Lowest subband of a wire of L-shaped section with 350 meV barriers

In this cross-section the outer rectangles reach to infinity. The inner columns are 8 and 3 nm wide, and the inner rows, from the top, 4 and 4 nm high.

  1    2    3    4
  5   [6]   7    8
  9  [10] [11]  12
 13   14   15   16

Brackets mark the well material, with V = 0 and effective mass m = 0.067. Elsewhere V = 350 meV and m = 0.1. Bound the lowest level E of −∇·c∇ + V in the plane, where c = (38.1/m) meV·nm². Then bound the probabilities of some well-occupied rectangles.

Bounds, including those on probabilities, are rounded outwards (lower ones down, upper ones up). Gaps and the probabilities' ranges come from the printed bounds.

In meV and nm, c = 568.7 in the well and 381.0 outside. Motion along any one column or row costs at least that line's one-dimensional lowest level ε.

line | well widths | ε ≥
column 1, 5, 9, 13 | no well | 350
column 2, 6, 10, 14 | 8 nm | 45.3
column 3, 7, 11, 15 | 4 nm | 110
column 4, 8, 12, 16 | no well | 350
row 1, 2, 3, 4 | no well | 350
row 5, 6, 7, 8 | 8 nm | 45.3
row 9, 10, 11, 12 | 11 nm | 28.1
row 13, 14, 15, 16 | no well | 350

With ε as the potential along the other axis, and the smaller c throughout, the adiabatic bound is E ≥ 73.6 by columns and 72.0 by rows. Hard walls around an 8×8 nm rectangle give E ≤ 568.7×π²/32 ≤ 175.5, already a bound state.

Hersch's method gives each shared border its own number p, and adds p∫ψ² over that border to the energy on one side and −p∫ψ² on the other, which changes nothing in total. Each rectangle then separates into intervals with these Robin coefficients at their ends (c∂ψ/∂n + pψ = 0), and E is at least the lowest rectangle's level. The table gives each interval's two coefficients and its ground state, with rounded constants and coordinates measured within the rectangle, and adds up the exact levels, each rounded down.

rectangle | x ends: ground state | y ends: ground state | level ≥
1 | (open, −227): exp(0.596x) | (−224, open): exp(−0.588y) | 350 − 135.3 − 131.7 = 83.0
2 | (227, 257): sin(0.286(8−x) + 0.40) | (−337, open): exp(−0.885y) | 350 + 31.2 − 298.1 = 83.1
3 | (−257, 280): sinh(0.674(3−x) + 1.6) | (−189, open): exp(−0.496y) | 350 − 172.9 − 93.8 = 83.3
4 | (−280, open): exp(−0.735x) | (−152, open): exp(−0.399y) | 350 − 205.8 − 60.7 = 83.5
5 | (open, −338): exp(0.887x) | (10, 224): sin(0.298(4−y) + 0.47) | 350 − 299.9 + 33.7 = 83.8
6 | (338, 272): sin(0.274x + 0.43) | (−13, 337): sin(0.266(4−y) + 0.42) | 42.6 + 40.1 = 82.7
7 | (−272, 229): cosh(0.716(3−x) + 1.2) | (−166, 189): sinh(0.434(4−y) + 1.4) | 350 − 195.2 − 71.8 = 83.0
8 | (−229, open): exp(−0.601x) | (−221, 152): cosh(0.582(4−y) + 0.84) | 350 − 137.7 − 129.2 = 83.1
9 | (open, −334): exp(0.877x) | (226, −10): sin(0.263y + 0.42) | 350 − 292.8 + 26.4 = 83.6
10 | (334, 135): sin(0.244x + 0.39) | (330, 13): sin(0.295y + 0.47) | 33.7 + 49.3 = 83.0
11 | (−135, 362): sinh(0.114(3−x) + 0.18) | (326, 166): cos(0.399y − 0.96) | −7.4 + 90.4 = 83.0
12 | (−362, open): exp(−0.950x) | (217, 221): cos(0.452y − 0.90) | 350 − 344.0 + 77.8 = 83.8
13 | (open, −225): exp(0.591x) | (open, −226): exp(0.593y) | 350 − 132.9 − 134.1 = 83.0
14 | (225, 64): sin(0.229x + 0.37) | (open, −330): exp(0.866y) | 350 + 20.0 − 285.9 = 84.1
15 | (−64, 233): sin(0.176(3−x) + 0.28) | (open, −326): exp(0.856y) | 350 + 11.8 − 279.0 = 82.8
16 | (−233, open): exp(−0.612x) | (open, −217): exp(0.570y) | 350 − 142.5 − 123.6 = 83.9

Hence E ≥ 82.7, set by rectangle 6. Subdividing tightens this. Each row below uses the optimal p on its grid for the lower bound, and Rayleigh–Ritz with piecewise biquadratic functions for the upper one. Those end in exponential tails.

parts per inner side | per open side | numbers p | lower | upper | gap/upper | time
1 | 1 | 24 | 83.02 | 84.08 | 1.3% | 7 ms
2 | 2 | 112 | 83.44 | 83.96 | 0.62% | 20 ms
4 | 4 | 480 | 83.64 | 83.79 | 0.18% | 30 ms
8 | 8 | 1984 | 83.716 | 83.747 | 0.037% | 0.1 s
16 | 17 | 8580 | 83.7352 | 83.7427 | 0.0090% | 0.8 s

Against 83.7427, the adiabatic 73.6 is 12% too low, Hersch's 82.7 is 1.2% too low, and the hard-wall value is 2.10 times as high.

Add a potential ±v where the ground state has probability P. As a trial state it gives E(±v) ≤ E ± vP, so with E ≤ 83.7427, Hersch's lower bounds on E(+v) and E(−v) confine P.

place | v | E(+v) ≥ | E(−v) ≥ | proved range of P | best trial state
10 | 5 | 86.0110 | 81.3686 | 45.3% to 47.5% | 46.4%
6 | 2 | 84.5407 | 82.8817 | 39.9% to 43.1% | 41.5%
11 | 5 | 83.9610 | 83.4606 | 4.3% to 5.7% | 5.0%
the barrier | 5 | 84.0684 | 83.3584 | 6.5% to 7.7% | 7.1%